Weighted clusters for a compass-type model on a bond-depleted body-centred cubic lattice, K = (0.2, 1)

Spins 1/2 with Pauli matrices σ = (X, Y, Z) sit on an infinite body-centred cubic lattice with 1/3 of its bonds removed. Its 3D cell has six sites (A1 to A4, B1, B2), and A2(1,0,0) is A2 shifted by (1,0,0) cells. Each cell's 16 bonds form two symmetry classes:
class 1, K₁ = 0.2: x-bonds A1–A2, A1–A2(1,0,0), A1–A2(0,−1,0), A1–A2(1,−1,0), A3–A4, A3–A4(−1,0,0), A3–A4(0,−1,0), A3–A4(−1,−1,0) (making sheets)
class 2, K₂ = 1: y-bonds A1–B1, A1–B1(1,1,0), A4–B2(1,0,1), A4–B2(0,1,1); z-bonds A2–B2, A2–B2(−1,1,0), A3–B1, A3–B1(1,1,0) (making one-dimensional strands)
H = Σ K σᵞᵢσᵞⱼ counts each bond once. Here γ is the bond's own axis. Bound the ground-state energy per site, e.

Bounds are rounded outwards (lower ones down, upper ones up). Gaps and percentages come from the printed numbers.

Let k₁, k₂ be the means of ⟨σᵞσᵞ⟩ over each class. Then e = (4/15)k₁ + (4/3)k₂. A symmetry that permutes the bonds' axes permutes X, Y and Z with them, by a rotation that includes time reversal if the permutation is odd. A site's half of its bonds splits by axis into anticommuting sums, with norms (0.4, 1) at A1 and (1, 1) at B1. Their squares add, so e ≥ −(2/3)√(0.4² + 1²) − (1/3)√(1² + 1²) ≥ −1.1895.

Any state bounds e from above. These repeat a unit along the given cell vectors, perhaps with commuting or disjoint gates on top, so that interval arithmetic can evaluate them on the infinite lattice.
optimized unit | repeated by | e ≤
six unentangled spins | (1,0,0) (0,1,0) (0,0,1) | −0.9428
six spins with 16 commuting gates exp(−iθSᶻSᶻ), one a bond, in local axes | (1,0,0) (0,1,0) (0,0,1) | −0.9521
two 12-site clusters | (2,0,0) (1,0,−1) (1,−2,0) | −0.9428
two 9-site clusters joined by two 4-site and one 2-site gate | (1,0,0) (0,3,0) (0,1,1) | −0.9436

For Anderson's cluster bound, spread one cell's total couplings, 1.6 for k₁ and 8 for k₂, over the matching terms in a cluster, to make an operator W. Averaged over its symmetry copies, ⟨W⟩ = 6e in the ground state, so e ≥ λ/6 for its lowest eigenvalue λ. The weights can be tuned, and other terms added with weights that cancel over equivalent places, since neither changes that average. These are six of 50 clusters tried with tuned weights, each the best trade-off of bound and simplicity in its size range, except V, picked as a weaker contrast:
I, B1 with three of its four neighbours and one further site: B1, A1(−1,−1,0), A1, A3(−1,−1,0), A2(0,−1,0)
II, B1 with its four neighbours and two further sites: B1, A1, A3, A1(−1,−1,0), A3(−1,−1,0), A2(0,−1,0), A4(−1,−1,0)
III, B1 with its four neighbours and four further sites: B1, A1, A3, A1(−1,−1,0), A3(−1,−1,0), A2(0,−1,0), A4(−1,−1,0), B1(1,1,0), B1(−1,−1,0)
IV, a square with six of its 14 neighbours and one further site: A1, A2, B2, A2(1,−1,0), A4(−1,0,−1), A4(0,−1,−1), A3(0,0,−1), B2(1,−1,0), B2(−1,1,0), A2(1,0,0), A2(0,−1,0)
V, B1 with its four neighbours and six further sites: B1, A1, A3, A1(−1,−1,0), A3(−1,−1,0), A2(0,−1,0), A4(−1,−1,0), B2(−1,0,0), B2(0,−1,0), B2(−1,0,1), B2(0,−1,1)
VI, B1 with its four neighbours and eight further sites: B1, A1, A3, A1(−1,−1,0), A3(−1,−1,0), A2(0,−1,0), A4(−1,−1,0), B1(1,1,0), B1(−1,−1,0), A4, A2(1,0,0), A2(−1,−2,0), A4(−2,−2,0)

The table has certified lower bounds on e, with the number of free weights in brackets. The gap is from a row's best bound to the best trial state's energy, relative to that energy's magnitude, 0.9521.
cluster | sites | bonds by class | equal weights | tuned weights | added pair terms | added four-site terms | gap | seconds
I | 5 | 2+3 | −1.0765 | −1.0667 (3) | −1.0667 (11) | −1.0667 (17) | 12% | 0.1
II | 7 | 4+4 | −1.0207 | none free | none free | none free | 7.2% | <0.1
III | 9 | 4+8 | −1.0220 | −1.0105 (1) | −1.0105 (3) | −1.0105 (5) | 6.1% | 0.2
IV | 11 | 6+8 | −1.0719 | −1.0105 (5) | −1.0105 (36) | not run | 6.1% | 1
V | 11 | 4+8 | −1.1701 | −1.0207 (1) | −1.0051 (4) | not run | 5.6% | 0.6
VI | 13 | 8+8 | −1.0220 | −1.0105 (2) | −1.0105 (18) | not run | 6.1% | 14
On V, tuned weights close 69% of the gap from −1.1701 and added pair terms 7.2%.

Number the sites of III from 1 to 9. Each row's terms share its weight evenly.
for | terms | equal weight | mean in a ground state of that W | tuned weight
k₁ | 2–6, 3–7, 4–6, 5–7 | 1.6 | −0.479 | 1.6
k₂ | 1–2, 1–3, 1–4, 1–5 | 4 | −0.648 | 6.7
k₂ | 2–8, 3–8, 4–9, 5–9 | 4 | −0.694 | 1.3
Equal weights let k₂ be −0.694 on 2–8 but −0.648 on the equivalent 1–2. Tuning gives these two terms the weights 0.33 and 1.7, and both means become −0.667 in a mixture of the tuned W's lowest states. With these rounded weights, interval Cholesky factorization proves W ≥ −6.0626, so e ≥ −1.0105.

The best lower bound is the table's entry for V with added pair terms, whose certificate isn't printed. So −1.0051 ≤ e ≤ −0.9521, which is 0.0093 to 0.0623 below the unentangled state's −0.9428.
uncertified mean | optimum of cluster V | best trial state | difference × coefficient in e
k₁ | −0.4036 | −0.0690 | 0.0892
k₂ | −0.6730 | −0.7003 | −0.0364
The last column adds up to 0.0528, which differs from cluster V's gap of 0.0530 owing to rounding.

Retuning cluster III, without added terms, at other values of K₁ gives these bounds, beside its uncertified means:
K₁ | e ≥ | k₁ | k₂
−0.4 | −1.1588 | 0.63 | −0.62
−0.2 | −1.0105 | 0.45 | −0.67
0 | −0.9429 | 0.00 | −0.71
0.4 | −1.1588 | −0.63 | −0.62
0.6 | −1.3395 | −0.72 | −0.57
1 | −1.7507 | −0.82 | −0.50
Used as a trial state at another K₁, the original ground state has energy e + ((4/3)k₁)(K₁ − 0.2), which can't be below that row's bound. Since e ≤ −0.9521, K₁ = 0.6 gives k₁ ≥ (−1.3395 + 0.9521)/(8/15) ≥ −0.727 and K₁ = 0 gives k₁ ≤ (−0.9429 + 0.9521)/(−4/15) ≤ −0.034.